Exactly solvable pieces for the mixed-spin (1, 2) Heisenberg model on the square-kagome lattice, J = (−1, 1)

Spins 1 (A sites) and 2 (B sites) sit on the infinite square-kagome lattice (corner-sharing triangles around squares and octagons). Its 2D cell has six sites (A1, A2, B1 to B4), and B2(0,1) is B2 shifted by (0,1) cells. Each cell's twelve bonds form two symmetry classes:
class 1, J₁ = −1: A1–B1, A1–B2(0,1), A1–B3, A1–B4(0,1), A2–B1(−1,0), A2–B2(−1,0), A2–B3, A2–B4 (making a connected net)
class 2, J₂ = 1: B1–B2, B1–B3, B2–B4, B3–B4 (making squares)
H = Σ J Sᵢ·Sⱼ counts each bond once, with ħ = 1. Bound the ground-state energy per site, e.

Decimal bounds are rounded outwards (lower ones down, upper ones up). Gaps and percentages come from the printed numbers.

Let cₖ be the mean of ⟨S·S⟩ over class k. The classes have 4/3 and 2/3 bonds per site, so e = −(4/3)c₁ + (2/3)c₂. An operator inequality on a small piece, averaged over its symmetry copies, constrains c₁ and c₂ in any state. Minimizing e under such constraints gives a lower bound. A piece's sites are numbered as listed, and a sum of spins shares its letter with its quantum number.

Single bonds allow −3 ≤ c₁ ≤ 2 for spins 1 and 2 and −6 ≤ c₂ ≤ 4 for spins 2 and 2, so e ≥ −20/3, with the optimum c = (2, −6).

Stars.
(a) On the two-arm star {B1, B2, B3}, K = S₂+S₃ and T = S₁+K give S₁·K = (1/2)T(T+1) − (1/2)K(K+1) − 3, with minimum −10 at (K, T) = (4, 2) (next −8 at (3, 1), then −7 at (4, 3)). Its two bonds of class 2 give 2c₂ ≥ −10, which the last optimum's −12 violates.
By c₁ ≤ 2 and (a), e = (4/3)(−c₁) + (1/3)(2c₂) ≥ −8/3 − 10/3 = −6, now at c = (2, −5).

Simplices gain nothing, as c = (2, −5) still satisfies the one inequality kept for these pieces: 2c₁ + c₂ ≥ −7, from equal weights on the triangle {A1, B1, B3}.

Complete multipartite pieces.
(b) On the square {B1, B4, B2, B3} (opposite corners first), K = S₁+S₂, L = S₃+S₄ and T = K+L give K·L = (1/2)T(T+1) − (1/2)L(L+1) − (1/2)K(K+1), with minimum −20 at (K, L, T) = (4, 4, 0) (next −19 at (4, 4, 1)). Its four bonds of class 2 give 4c₂ ≥ −20, which the last optimum's −20 just meets.
They gain nothing, as c = (2, −5) still satisfies the one inequality kept for these pieces.

Pieces with weighted inner bonds.
(c) On the triangle {A1, B1, B3}, K = S₂+S₃ and T = S₁+K give −S₁·K + S₂·S₃ = −(1/2)T(T+1) + K(K+1) − 5, with minimum −6 at (K, T) = (0, 1) and (1, 2) (next −5 at (2, 3), then −4 at (1, 1)). Its bonds 1–2, 1–3 (class 1) and 2–3 (class 2), counted with their weights, give −2c₁ + c₂ ≥ −6, which the last optimum's −9 violates.
By (c), e = (2/3)(−2c₁ + c₂) ≥ −4, now at c = (1/2, −5).

Trial states give upper bounds.
Point the spins in a plane, with A1 at 0°, A2 at 0°, B1 at 75°, B2 at 285°, B3 at 285°, B4 at 75° in every cell. Then c₁ = 2cos 75° and c₂ = 4cos 150°, so e ≤ −2.9995.
Or isolate the square {B1, B4, B2, B3}, repeated in every cell, and leave the other two spins unpolarized. Rotation-averaged ground states make all other bonds vanish. On {B1, B4, B2, B3}, the levels are those of (b). So e ≤ (−20)/6 = −10/3 < −3.3333.

Each row keeps the pieces above it, except in the last column. Gaps run from the exact fractions above to the −10/3 of the product of pieces, relative to its magnitude.
pieces added | inequalities kept for these pieces (the strongest for each left side) | e ≥ | gap | e ≥ from these and single bonds
single bonds | 4 | −6.6667 | 100% | −6.6667
stars | 5 | −6.0000 | 80% | −6.0000
simplices | 1 | −6.0000 | 80% | −6.6667
complete multipartite pieces | 1 | −6.0000 | 80% | −6.0000
pieces with weighted inner bonds | 24 | −4.0000 | 20% | −4.0000
The last column also rests on:
  for complete multipartite pieces, e = (4/3)(−c₁) + (1/6)(4c₂) ≥ −8/3 − 10/3 = −6
Of the inequalities kept in all rows together, 27 aren't printed above, as no bound in the table needs them.

So −4.0000 ≤ e ≤ −3.3333. With e ≤ −10/3, single bonds and the lettered inequalities force c₁ ≥ 0.000; −5.000 ≤ c₂ ≤ −1.000.

Varying J₂ alone also uses:
  −4c₁ + c₂ ≥ −7, from weights 1 (2–3) and −2 (1–2, 1–3) on the triangle {A1, B1, B3}
  −6c₁ + c₂ ≥ −9, from weights 1 (2–3) and −3 (1–2, 1–3) on the triangle {A1, B1, B3}
  −8c₁ + c₂ ≥ −12, from weights 1 (2–3) and −4 (1–2, 1–3) on the triangle {A1, B1, B3}
The bound is then a broken line:
J₂ | optimal c | e ≥
0 to 1/4 | (2, 4) | −8/3 + (8/3)J₂
1/4 to 1/3 | (3/2, 0) | −2
1/3 to 1/2 | (1, −3) | −4/3 − 2J₂
1/2 to 2 | (1/2, −5) | −2/3 − (10/3)J₂
From J₂ = 0 to 1/4 the bound equals the energy of the fully polarized state, which is therefore a ground state there.